The band edge of a layered potential

(a) A particle on the line has H = −d²/dx² + V (ħ²/2m = 1). V is periodic, and each period has layers of widths w = (1, 1, 1/2, 1/2) and heights h = (0, 2, 3, 6). Enclose the bottom E₀ of the spectrum.
(b) As in (a), with h = (0, 10, 3, 6).
(c) As in (a), with h = (0, 16, 3, 6).

Bounds are rounded outwards (lower ones down, upper ones up), the free gap is rounded down, and the rank-one test's sum is rounded up. Percentages come from the rounded numbers as printed.

(a) The bottom belongs to a periodic function, and H ≥ V + W′ − W² for any W. The mean of V is μ = (2 + 3/2 + 3)/3 = 13/6, an upper bound. With W′ = μ − V, W passes the interfaces at 0, 13/6, 7/3, 23/12, 0 plus a constant, so centring it gives E₀ ≥ 13/6 − (7/6)² = 29/36 > 0.805.

On one period −d²/dx² ≥ Δ(1 − |1⟩⟨1|), with Δ ≤ 4π²/(Σw)², the free gap, and |1⟩ the normalized constant. By Cauchy–Schwarz, H ≥ E if E < Δ and Σw/(h + Δ − E) ≤ Σw/Δ. Here 4π²/9 > 13/3 = Δ, and E = 7/5 passes the rank-one test: 15/44 + 15/74 + 15/178 + 15/268 ≤ 0.6839 ≤ 9/13. So E₀ ≥ 7/5 = 1.4.

For an upper bound let g be periodic with mean zero and g″ = V − μ, so that ∫Vg = −∫g′². At depth t in each layer, the first-order correction is
  g = −11/72 + 13t/8 − 13t²/12: ∫g′² = 1183/1728, ∫g² = 173/1440
  g = 7/18 − 13t/24 − t²/12: ∫g′² = 679/1728, ∫g² = 11/270
  g = −17/72 − 17t/24 + 5t²/12: ∫g′² = 457/3456, ∫g² = 2053/27648
  g = −35/72 − 7t/24 + 23t²/12: ∫g′² = 1297/3456, ∫g² = 11749/138240
In all ∫g′² = 913/576, ∫g² = 22127/69120 and ∫(V − μ)g² = 6251/51840. So 1 + g gives E₀ ≤ 13/6 + (−913/576 + 6251/51840)/(3 + 22127/69120) < 1.726.

So 1.400 ≤ E₀ ≤ 1.726, a gap of 69% of the depth below V's mean (0.472). Numerically (uncertified) E₀ ≈ 1.6947. On the same scale the lower bounds 0.805 and 1.400 miss it by 188% and 62%, and the upper bounds 2.167 and 1.726 by 100% and 6.6%.

(b) The mean of V is μ = (10 + 3/2 + 3)/3 = 29/6, an upper bound. With W′ = μ − V, W passes the interfaces at 0, 29/6, −1/3, 7/12, 0 plus a constant, so centring it gives E₀ ≥ 29/6 − (31/12)² = −265/144 > −1.85, no better than min V.

Here 4π²/9 > 13/3 = Δ, and E = 2 passes the rank-one test: 3/7 + 3/37 + 3/32 + 3/50 ≤ 0.664 ≤ 9/13. So E₀ ≥ 2.

At depth t in each layer, the first-order correction is
  g = 53/72 + 13t/8 − 29t²/12: ∫g′² = 4447/1728, ∫g² = 917/1440
  g = −1/18 − 77t/24 + 31t²/12: ∫g′² = 4519/1728, ∫g² = 191/270
  g = −49/72 + 47t/24 − 11t²/12: ∫g′² = 4009/3456, ∫g² = 8201/138240
  g = 5/72 + 25t/24 + 7t²/12: ∫g′² = 3121/3456, ∫g² = 12469/138240
In all ∫g′² = 4177/576, ∫g² = 103247/69120 and ∫(V − μ)g² = 29731/51840. So 1 + (2/3)g gives E₀ ≤ 29/6 + (−4177/648 + 29731/116640)/(3 + 103247/155520) < 3.15.

So 2.00 ≤ E₀ ≤ 3.15, a gap of 61% of the depth below V's mean (1.88). Numerically (uncertified) E₀ ≈ 2.949. On the same scale the lower bounds −1.85 and 2.00 miss it by 255% and 50%, and the upper bounds 4.84 and 3.15 by 101% and 11%.

(c) The mean of V is μ = (16 + 3/2 + 3)/3 = 41/6, an upper bound. With W′ = μ − V, W passes the interfaces at 0, 41/6, −7/3, −5/12, 0 plus a constant, so centring it gives E₀ ≥ 41/6 − (55/12)² = −2041/144 > −14.18, no better than min V.

Here 4π²/9 > 13/3 = Δ, and E = 2 passes the rank-one test: 3/7 + 3/55 + 3/32 + 3/50 ≤ 0.637 ≤ 9/13. So E₀ ≥ 2.

At depth t in each layer, the first-order correction is
  g = 101/72 + 13t/8 − 41t²/12: ∫g′² = 12271/1728, ∫g² = 2147/1440
  g = −7/18 − 125t/24 + 55t²/12: ∫g′² = 12775/1728, ∫g² = 62/27
  g = −73/72 + 95t/24 − 23t²/12: ∫g′² = 16081/3456, ∫g² = 15389/138240
  g = 35/72 + 49t/24 − 5t²/12: ∫g′² = 5833/3456, ∫g² = 13757/27648
In all ∫g′² = 12001/576, ∫g² = 303863/69120 and ∫(V − μ)g² = 519421/51840. So 1 + (1/2)g gives E₀ ≤ 41/6 + (−12001/768 + 519421/207360)/(3 + 303863/276480) < 3.64.

So 2.00 ≤ E₀ ≤ 3.64, a gap of 46% of the depth below V's mean (3.58). Numerically (uncertified) E₀ ≈ 3.252. On the same scale the lower bounds −14.18 and 2.00 miss it by 487% and 35%, and the upper bounds 6.84 and 3.64 by 100% and 11%.